Ground state of 6 particles with the inverse-cube repulsion 1/r³ in a 2D harmonic trap

6 identical classical particles move in 2 dimensions, each with the energy U = ρ²/2 at distance ρ from the centre. Each of the 15 pairs adds v = 1/r³, with r the straight-line distance. Enclose the lowest energy E₀ over all configurations.

Bounds, including the cost of any other n, are rounded outwards (lower ones down, upper ones up). Gaps come from the printed bounds.

The tangent in r² at r = 1.79 gives v ≥ 0.43589 − 0.081626r² (rounded outwards). As Σ_pairs r² ≤ 6 Σρ², each particle is left with U − 0.489756ρ² ≥ 0, and E₀ ≥ 6.53. A regular 6-gon at ρ = 1.3 has the distances 1.3, 2.252, 2.6. Unrounded, they give v = 0.4552, 0.08760, 0.05690, with U = 0.845, so E₀ ≤ 8.498.

The best of 600 numerical descents (5 mirror lines), with its particles grouped by ρ, and with distances and energies from the unrounded positions:
particles | ρ | azimuths φ (°) | nearest r | ΣU | Σv within
1 | 0 | – | 1.395 | 0 | 0
5 | 1.395 | 0 72 144 216 288 | 1.395 | 4.864934 | 1.401396
Pairs between rows add 1.841894. The total, verified and rounded up, gives E₀ ≤ 8.10823.

Let K(x, x′) = Σ_m K_m(ρ, ρ′) cos m(φ − φ′). If each K_m is a positive semidefinite form in a few functions of ρ, then Σ_ij K, with i = j included, is a sum of squares. Subtracting it and sharing the one-body terms among the pairs gives E₀ ≥ 15 min [v − 2K(x, x′) + W(x) + W(x′)] with W = [U − K(x, x)]/5. With functions adapted to the trial configuration above, a semidefinite program picks K at sampled positions, and the minimum is then bounded rigorously on small cells, and far out by the growth of U. Its dual, the relaxed optimum, is a pair distribution that no configuration need have. The table gives its (uncertified) particle count and mean ρ in zones cut midway between the rows above. Gaps are relative to 6a|v′(a)| = 6.70, with a = 1.39 the median nearest distance.
functions for m = 0, 1, … | relaxed optimum | lower bound | gap | seconds
2 1 1 | 0.73 at 0.03, 5.27 at 1.21 | 7.117 | 15% | 4.8
3 1 1 1 | 0.46 at 0.52, 5.54 at 1.16 | 7.207 | 13% | 5.0
4 2 2 2 1 1 | 1 at ≈0, 5 at 1.39 | 8.10770 | 0.0079% | 5.0

A harmonic costs nothing on a thin ring where its own sum vanishes. On the trial's largest row, the unrounded angles give Σ_ij cos m(φ − φ′) = 0, 0, 0, 0, 25 for m = 1 to 5. Most of the best kernel's gap of 0.00053 is lost in passing from sampled positions to whole cells.

The number n of particles with ρ < 0.6875 is 1 in the trial and 1 in the best kernel's relaxed optimum. Once n is fixed, pairs with two, one or no particles there can have separate minima. For n = 1 a new kernel gives 5 × 0.54854956 + 10 × 0.53650786 ≥ 8.10782. One more kernel is made for n = 0 and one for n = 2 to 6 together (18 s in all), and each n takes the best bound from any kernel, the earlier ones included:
n | E, at least
0 | 8.17856
1 | 8.10782
2 | 8.23741
3 | 8.45411
4 to 6 | 8.61271
Every ground state thus has n = 1, and any other n costs at least 0.07 more. In all, 8.10782 ≤ E₀ ≤ 8.10823, a gap of 0.0061% against the tangent's 24%.